Critical couplings of the finite-range well (1 − r)², from Birman–Schwinger traces

In the continuum in three dimensions, H = −∇² − g v(r) (ħ = 1, mass ½), with v(r) = (1 − r)² for r < 1 and v = 0 beyond. Bound states with ℓ = 3 appear at couplings g₁ < g₂ < …. Bound the first two from the sums Tₙ = Σⱼ gⱼ⁻ⁿ, then repeat for ℓ = 4 and for ℓ = 5.

Bounds are rounded outwards (lower ones down, upper ones up). Percentages come from the printed numbers.

At zero energy the radial function is r³f, with f″ + 8f′/r = −g v f and f(0) = 1. It joins 1/r⁴ at r = 1 when the Jost function D(g) = f(1) + f′(1)/7 vanishes. In f = Σ(−g)ⁿfₙ, with f₀ = 1, the step from v fₙ to fₙ₊₁ turns r^p into r^(p+2)/((p + 2)(p + 9)). With D = Σ(−g)ⁿdₙ, so that dₙ₊₁ = ∫₀¹ r v fₙ dr/7:

v f₀ = 1 − 2r + r²
f₁ = r²/18 − r³/15 + r⁴/44
d₁ = 1/14 − 2/21 + 1/28 = 1/84 ≈ 0.01190476
v f₁ = r²/18 − 8r³/45 + 419r⁴/1980 − 37r⁵/330 + r⁶/44
f₂ = r⁴/792 − 2r⁵/675 + 419r⁶/154440 − 37r⁷/32340 + r⁸/5280
d₂ = 1/504 − 8/1575 + 419/83160 − 37/16170 + 1/2464 = 709/11642400 ≈ 0.00006089810
d₃ ≈ 1.813844×10⁻⁷, d₄ ≈ 3.587446×10⁻¹⁰, d₅ ≈ 5.083769×10⁻¹³, d₆ ≈ 5.429539×10⁻¹⁶

Decimals are shown rounded, and later steps use unrounded values. D is the determinant Π(1 − g/gⱼ) of a positive kernel, so T₁ = d₁, T₂ = d₁T₁ − 2d₂, and so on by Newton's identities:

T₂ = 1/7056 − 709/5821200 = 29/1455300 ≈ 0.00001992716
T₃ = 29/122245200 − 709/977961600 + 76099/139848508800 = 493/8740531800 ≈ 5.640389×10⁻⁸
T₄ ≈ 6.714749×10⁻¹⁰ − 1.2135263×10⁻⁹ + 2.1593377×10⁻⁹ − 1.4349782×10⁻⁹ ≈ 1.823081×10⁻¹⁰
T₅ ≈ 6.210362×10⁻¹³, T₆ ≈ 2.167478×10⁻¹⁵

Positivity means Tₙ^(−1/n) < g₁ < Tₙ₋₁/Tₙ. By Bonferroni's inequalities, the first zero of D cut off at order n is a lower bound for odd n and an upper one for even n. A validated node count gives 279.32 < g₁ < 279.33, and brackets give each printed bound's relative error, from the middle of that interval.

n | Tₙ^(−1/n) | Tₙ₋₁/Tₙ | zero at order n
1 | 84 (70%) | none | 84 (70%)
2 | 224 (20%) | 598 (114%) | none
3 | 260 (6.9%) | 354 (27%) | 145 (48%)
4 | 272.1 (2.6%) | 310 (11%) | none
5 | 276.2 (1.1%) | 294 (5.3%) | 207 (26%)
6 | 277.9 (0.51%) | 286.6 (2.6%) | none

Four traces also define a 2×2 Ritz problem, (T₁ − gT₂)(T₃ − gT₄) = (T₂ − gT₃)², or g² − 2317.613g + 607736.3 = 0. Its roots G₁ ≈ 301.429 and G₂ ≈ 2016.2 give g₁ ≤ 302, 1.4 times closer than T₃/T₄, and g₂ ≤ 2017. Taking G₂⁻⁴ ≈ 6.05×10⁻¹⁴ out of T₄ raises that trace's bound from 272.143 to g₁ ≥ 272.166, which removes 0.32% of its error. Taking G₁⁻³ ≈ 3.6513×10⁻⁸ out of T₃ gives g₂ ≥ 369, which is 27% below the node count's g₂ ≈ 507.84.

For ℓ = 4, the divisor is (p + 2)(p + 11) and D = f(1) + f′(1)/9:
v f₀ = 1 − 2r + r²
f₁ = r²/22 − r³/18 + r⁴/52
d₁ = 1/18 − 2/27 + 1/36 = 1/108 ≈ 0.009259259
v f₁ = r²/22 − 29r³/198 + 905r⁴/5148 − 11r⁵/117 + r⁶/52
f₂ = r⁴/1144 − 29r⁵/13860 + 181r⁶/92664 − 11r⁷/13104 + r⁸/7072
d₂ = 1/792 − 29/8910 + 905/277992 − 11/7371 + 1/3744 = 1483/38918880 ≈ 0.00003810490
d₃ ≈ 9.381920×10⁻⁸, d₄ ≈ 1.568039×10⁻¹⁰
T₂ = 1/11664 − 1483/19459440 = 139/14594580 ≈ 9.524084×10⁻⁶
T₃ = 139/1576214640 − 1483/4203239040 + 46927/166728481920 = 631/37513908432 ≈ 1.682043×10⁻⁸
T₄ ≈ 1.55744705×10⁻¹⁰ − 3.62914246×10⁻¹⁰ + 8.68696326×10⁻¹⁰ − 6.27215699×10⁻¹⁰ ≈ 3.431109×10⁻¹¹
Then g² − 3591.303g + 1482995 = 0, so 413 ≤ g₁ ≤ 477 and, from T₃, 509 ≤ g₂ ≤ 3116.

For ℓ = 5, the divisor is (p + 2)(p + 13) and D = f(1) + f′(1)/11:
v f₀ = 1 − 2r + r²
f₁ = r²/26 − r³/21 + r⁴/60
d₁ = 1/22 − 2/33 + 1/44 = 1/132 ≈ 0.007575758
v f₁ = r²/26 − 34r³/273 + 821r⁴/5460 − 17r⁵/210 + r⁶/60
f₂ = r⁴/1560 − 17r⁵/10920 + 821r⁶/556920 − 17r⁷/26460 + r⁸/9120
d₂ = 1/1144 − 34/15015 + 821/360360 − 17/16170 + 1/5280 = 263/10090080 ≈ 0.00002606520
d₃ ≈ 5.464401×10⁻⁸, d₄ ≈ 7.897952×10⁻¹¹
T₂ = 1/17424 − 263/5045040 = 73/13873860 ≈ 5.261694×10⁻⁶
T₃ = 73/1831349520 − 263/1331890560 + 211571/1290601952640 = 4493/709831073952 ≈ 6.329675×10⁻⁹
T₄ ≈ 4.7952083×10⁻¹¹ − 1.37147120×10⁻¹⁰ + 4.13969777×10⁻¹⁰ − 3.15918075×10⁻¹⁰ ≈ 8.856665×10⁻¹²
Then g² − 5169.787g + 3100645 = 0, so 579 ≤ g₁ ≤ 693 and, from T₄, 686 ≤ g₂ ≤ 4478.

In these two cases node counts give g₁ ≈ 430.44 and 613.39, and g₂ ≈ 704.75 and 933.33, so g₂/g₁ goes from 1.82 to 1.64 and 1.52. Bargmann's 1/T₁ now falls short of g₁ by 75% and 78%, and T₂^(−1/2) by 25% and 29%. These intervals don't order the second ℓ = 3 level and the first ℓ = 5 level, which the node count puts at g ≈ 507.84 and 613.39.